Weighted clusters for the spin-1/2 Heisenberg model on the J₁–J₂–J₃ triangular lattice, J = (−1, 0.8, 0.6)

Spins 1/2 sit on the infinite J₁–J₂–J₃ triangular lattice. Its 2D cell has one site (A), and A(1,0) is A shifted by (1,0) cells. Each cell's nine bonds form three symmetry classes:
class 1, J₁ = −1: A–A(1,0), A–A(0,1), A–A(1,−1) (first neighbours, making a connected net)
class 2, J₂ = 0.8: A–A(1,1), A–A(2,−1), A–A(1,−2) (second neighbours, making separate nets)
class 3, J₃ = 0.6: A–A(2,0), A–A(0,2), A–A(2,−2) (third neighbours, making separate nets)
H = Σ J Sᵢ·Sⱼ counts each bond once, with ħ = 1. Bound the ground-state energy per site, e.

Bounds are rounded outwards (lower ones down, upper ones up), and a tiny safety margin can shift even round values. Gaps and percentages come from the printed numbers.

Let c₁, c₂, c₃ be the means of ⟨S·S⟩ over each class. Then e = −3c₁ + 2.4 c₂ + 1.8 c₃. Adding angular momenta shows −c₁ ≥ −1/4 on a bond, 3c₃ ≥ −3/4 on a triangle (A, A(2,0), A(0,2)) and 3c₂ ≥ −3/4 on a triangle (A, A(1,1), A(−1,2)). Multiplying by 3, 0.6 and 0.8 and summing gives e ≥ −1.8000.

Any state bounds e from above. These repeat a unit along the given cell vectors, perhaps with commuting or disjoint gates on top, so that interval arithmetic can evaluate them on the infinite lattice.
optimized unit | repeated by | e ≤
seven unentangled spins | (3,−4) (1,1) | −0.6184
seven spins with 63 commuting gates exp(−iθSᶻSᶻ), one a bond, in local axes | (3,−4) (1,1) | −0.7344
one 16-site cluster | (4,−4) (1,3) | −0.6909
one 16-site cluster joined by four 4-site gates | (4,−4) (1,3) | −0.7152

For Anderson's cluster bound, spread one cell's total couplings, −3 for c₁, 2.4 for c₂ and 1.8 for c₃, over the matching terms in a cluster, to make an operator W. Averaged over its symmetry copies, ⟨W⟩ = e in the ground state, so e ≥ λ for its lowest eigenvalue λ. The weights can be tuned, and other terms added with weights that cancel over equivalent places, since neither changes that average. These are six of 50 clusters tried with tuned weights, each the best trade-off of bound and simplicity in its size range, except V, picked as a weaker contrast:
I, A with four of its 18 neighbours: A, A(−1,0), A(0,−1), A(−1,1), A(1,0)
II, a 6-site simplex with two of its 30 neighbours: A, A(1,0), A(−1,0), A(0,−1), A(1,−1), A(1,−2), A(−1,−1), A(0,−2)
III, a 5-site simplex with six of its 28 neighbours: A, A(1,0), A(−1,0), A(0,−1), A(1,−1), A(1,−2), A(−1,2), A(0,−2), A(2,−2), A(−1,−1), A(2,−1)
IV, a 5-site simplex with eight of its 30 neighbours: A, A(1,0), A(−1,0), A(0,1), A(0,−1), A(1,−1), A(−1,1), A(2,−2), A(−2,2), A(2,−1), A(−2,1), A(1,−2), A(−1,2)
V, A with twelve of its 18 neighbours: A, A(1,0), A(−1,0), A(0,1), A(0,−1), A(1,−1), A(−1,1), A(1,1), A(−1,−1), A(2,−1), A(−2,1), A(1,−2), A(−1,2)
VI, a tetrahedron with twelve of its 26 neighbours: A, A(1,0), A(0,1), A(1,1), A(2,−1), A(−1,2), A(−1,−1), A(2,2), A(2,0), A(1,−1), A(−1,1), A(0,2), A(−1,0), A(0,−1), A(2,1), A(1,2)

The table has certified lower bounds on e, with the number of free weights in brackets. The gap is from a row's best bound to the best trial state's energy, relative to that energy's magnitude, 0.7344.
cluster | sites | bonds by class | equal weights | tuned weights | added pair terms | added four-site terms | gap | seconds
I | 5 | 6+3+1 | −1.9501 | −1.5783 (4) | none free | −1.5783 (5) | 115% | <0.1
II | 8 | 14+7+5 | −1.5342 | −1.0806 (12) | none free | −1.0537 (75) | 43% | 0.4
III | 11 | 19+12+10 | −1.2781 | −1.0405 (20) | −1.0394 (24) | not run | 42% | 1
IV | 13 | 26+16+13 | −1.1934 | −1.0030 (15) | −0.9987 (18) | not run | 36% | 2
V | 13 | 24+18+15 | −1.0793 | −1.0092 (5) | none free | −0.9879 (51) | 35% | 6
VI | 16 | 33+21+20 | −1.1603 | −0.9766 (20) | −0.9708 (29) | not run | 32% | 35
On VI, tuned weights close 43% of the gap from −1.1603 and added pair terms 1.4%.

Number the sites of IV from 1 to 13. Each row's terms share its weight evenly.
for | terms | equal weight | mean in a ground state of that W | tuned weight
c₁ | 1–2, 1–3, 1–4, 1–5 | −6/13 | 0.155 | −0.699
c₁ | 1–6, 1–7 | −3/13 | 0.004 | −1.061
c₁ | 2–4, 3–5 | −3/13 | −0.016 | 0.053
c₁ | 2–6, 3–7, 4–7, 5–6 | −6/13 | 0.095 | −0.564
c₁ | 2–10, 3–11, 4–13, 5–12 | −6/13 | 0.038 | 0.18
c₁ | 6–8, 7–9 | −3/13 | 0.023 | −0.519
c₁ | 6–10, 6–12, 7–11, 7–13 | −6/13 | 0.074 | −0.722
c₁ | 8–10, 8–12, 9–11, 9–13 | −6/13 | 0.155 | 0.332
c₂ | 1–10, 1–11, 1–12, 1–13 | 0.6 | −0.221 | 0.491
c₂ | 2–5, 3–4 | 0.3 | −0.039 | 0.533
c₂ | 2–7, 3–6, 4–6, 5–7 | 0.6 | −0.140 | 0.676
c₂ | 2–8, 3–9, 4–9, 5–8 | 0.6 | −0.245 | 0.556
c₂ | 10–12, 11–13 | 0.3 | −0.044 | 0.144
c₃ | 1–8, 1–9 | 18/65 | −0.370 | 0.251
c₃ | 2–3, 4–5 | 18/65 | 0.164 | 0.515
c₃ | 2–12, 3–13, 4–11, 5–10 | 36/65 | −0.287 | 0.632
c₃ | 2–13, 3–12, 4–10, 5–11 | 36/65 | −0.485 | 0.347
c₃ | 6–7 | 9/65 | −0.572 | 0.055
Equal weights let c₃ be −0.572 on 6–7 but 0.164 on the equivalent 2–3. Tuning gives these two terms the weights 0.055 and 0.26, and both means become −0.189 in a mixture of the tuned W's lowest states. For total Sᶻ = 1/2, 3/2, 5/2, 7/2, 9/2, W's lowest levels are −1.0029, −1.0030, −1.0029, −0.9101, −0.7958, and no other sector goes below the least of them. With these rounded weights, interval Cholesky factorization proves W ≥ −1.0030, so e ≥ −1.0030.

That optimum still tells apart operators that the lattice makes equivalent. Added terms equalize the set below, the best of up to four tried, using two of the three further free weights.
added terms | mean beforehand | weight
S·S on 2–9, 3–8, 4–8, 5–9 | −0.056 | 0.092
S·S on 2–11, 3–10, 4–12, 5–13 | −0.050 | 0.055
S·S on 6–11, 6–13, 7–10, 7–12 | −0.109 | −0.147
The 18 earlier weights are now −0.556, −1.114, 0.079, −0.649, 0.137, −0.504, −0.757, 0.364, 0.553, 0.538, 0.579, 0.571, 0.159, 0.258, 0.495, 0.589, 0.373, 0.085. With this rounding, W ≥ −0.9992, so e ≥ −0.9992, a gain of 0.0038. The table's −0.9987 comes from a separate certificate, with all 18 free weights tuned to seven decimals.

The best lower bound is the table's entry for VI with added pair terms, whose certificate isn't printed. So −0.9708 ≤ e ≤ −0.7344, which is 0.1160 to 0.3524 below the unentangled state's −0.6184.
uncertified mean | optimum of cluster VI | best trial state | difference × coefficient in e
c₁ | 0.0774 | 0.0841 | −0.0201
c₂ | −0.1697 | −0.1023 | 0.1618
c₃ | −0.1841 | −0.1314 | 0.0949
The last column adds up to 0.2366, which differs from cluster VI's gap of 0.2364 owing to rounding.

Retuning cluster IV, without added terms, at other values of J₃ gives these bounds, beside its uncertified means:
J₃ | e ≥ | c₁ | c₂ | c₃
0 | −0.7406 | 0.07 | −0.23 | −0.09
0.2 | −0.8082 | 0.07 | −0.21 | −0.13
0.4 | −0.8965 | 0.08 | −0.19 | −0.16
0.8 | −1.1213 | 0.08 | −0.16 | −0.20
1 | −1.2469 | 0.08 | −0.15 | −0.21
1.4 | −1.5105 | 0.07 | −0.14 | −0.22
Used as a trial state at another J₃, the original ground state has energy e + (3c₃)(J₃ − 0.6), which can't be below that row's bound. Since e ≤ −0.7344, J₃ = 1.4 gives c₃ ≥ (−1.5105 + 0.7344)/2.4 ≥ −0.324 and J₃ = 0 gives c₃ ≤ (−0.7406 + 0.7344)/(−1.8) ≤ 0.004.